Boundary terms in a cluster bound for the Hubbard model on the square lattice at n = 1/2

Spin-½ electrons move on an infinite two-dimensional lattice. The bond vectors, in the lattice basis, are (1,0), (0,1). Each site has four bonds.

  H = −Σ_bonds t T_ij + Σ_sites U d_i,

with T_ij = Σ_σ (c†_iσ c_jσ + h.c.), n_i = n_i↑ + n_i↓ and d_i = n_i↑ n_i↓. Here t = 1 and U = 16. There are n = 1/2 electrons per site, and e is the ground-state energy per site.

Take the cluster 00 01 02 11, with sites numbered 1 to 4 in that order. Sites are named by position, so 10 is the site at (1,0). Which equalities between the means of equivalent operators raise its lower bound on e most, starting from equal weights?

Bounds are rounded outwards (lower ones down, upper ones up). Gaps and percentages come from the printed numbers.

Averaging a ground state over the lattice's symmetries keeps its energy and gives equivalent terms equal means. So if a cluster operator h has the same total coefficient, for each type of term, as one cell of H − μ Σ n_i, then e − 0.5μ = ⟨h⟩, which is at least the lowest level λ of h over all sectors of particle number and Sᶻ. Each bound has its own best μ, and a cluster's means refer to a mixture of the lowest states of h with the right density. The cluster has the bonds 12 23 24. Equal weights give
  h = −(2/3)(T_12 + T_23 + T_24) + 4(d_1 + d_2 + d_3 + d_4) − μ[0.25(n_1 + n_2 + n_3 + n_4)],
and e ≥ −1.6825 at μ ≈ 0.00. The largest sector has 36 states. Some of the means that should agree are (uncertified)
  d_1 0.005, d_2 0.048, d_4 0.005;
  n_1 0.443, n_2 0.670, n_4 0.443.

Upper bounds come from trial states. Uncorrelated sites, filled at random so as to minimize just the on-site terms, have energy 0. A Hartree–Fock state (local spins up to 0.25, a net spin of 0.25 per site) gives e ≤ −0.8105. Separate strips holding 7/8 of the bonds, in matrix-product states of bond dimension 120, give e ≤ −0.9131. A gap is the distance from a lower bound to −0.9131, relative to the energy 0.9131 gained over the uncorrelated sites.

If operators F and G are equivalent in the lattice, a multiple of F − G may be added to h, and the best one forces ⟨F⟩ = ⟨G⟩. Below, operators are averaged over the permutations generated by (1 3). We write X_ij = Σ_σ (c†_iσ c_jσ + h.c.) n_i,−σ. For the three types of operator whose means disagree most, among simple ones on up to three orbitals, imposing just the most violated relation gives
  n_2 − n_1, with mean 0.227: e ≥ −1.6345;
  X_24 − X_12, with mean 0.180: e ≥ −1.6368;
  d_2 − d_1, with mean 0.043: e ≥ −1.6040.
Each step below makes such trials and keeps the best, reoptimizing all coefficients. An arrow is a translation, and ~ another symmetry.
step | F | G | their sites | ⟨F⟩, ⟨G⟩ before | both after | lower bound | its rise as a share of the starting gap
1 | d_2 | d_1 | 01 → 00 | 0.048, 0.005 | 0.015 | −1.6040 | 10%
2 | n_2 | n_4 | 01 → 11 | 0.592, 0.426 | 0.545 | −1.5886 | 2.0%
3 | n_2 | n_1 | 01 → 00 | 0.545, 0.455 | 0.500 | −1.5789 | 1.3%
4 | X_14 | X_41 | 00 11 ~ 11 00 | 0.127, 0.082 | 0.115 | −1.5726 | 0.8%

Step 4 brings in operators that h did not contain. Rounded to three decimals, the final certificate, at μ = 0, adds to h
  4.855(d_2 − d_1) + 0.12(n_2 − n_4) + 0.239(n_2 − n_1) + 0.29(X_14 − X_41).
With 0, 1, 2, … electrons the lowest levels are about 0.00, −1.06, −1.573, −1.544, −1.07, 0.26, 2.41, 6.59, 16.00. The proved minimum gives e ≥ −1.5726.

Optimizing the weights of H's terms imposes 5 relations and gives −1.5726. Whole families, with S_i the spin at i, P_ij = c†_i↑ c†_i↓ c_j↓ c_j↑ + h.c., Y_ij = Σ_σ (c†_iσ c_jσ + h.c.)(n_i,−σ − n_j,−σ)², S_ij = ½ c†_i σ c_j + h.c. (σ being the Pauli matrices) and R_kij = c†_k↑ c†_k↓ (c_i↓ c_j↑ + c_j↓ c_i↑) + h.c., add next to nothing to that. The trials were of n_i n_j, S_i·S_j, P_ij, X_ij, Y_ij, n_i d_j, d_i d_j, n_k T_ij, S_k·S_ij, R_kij, d_k T_ij, n_k S_i·S_j and d_k S_i·S_j, alone and in combination.

The gap 0.6595 of the best bound splits among the terms of H by the difference of their uncertified means:
term | coefficient per site | mean in the bound | in the best trial state | part of the gap
d_i | 16 | 0.01029 | 0.00401 | −0.100
T_ij | −2 | 0.86864 | 0.48865 | 0.760

Result: −1.5726 ≤ e ≤ −0.9131, a gap of 72%. The lower bound comes from step 4, as worked above. The best mean-field energy found, −0.8105, is too high by 0.1026 to 0.7621.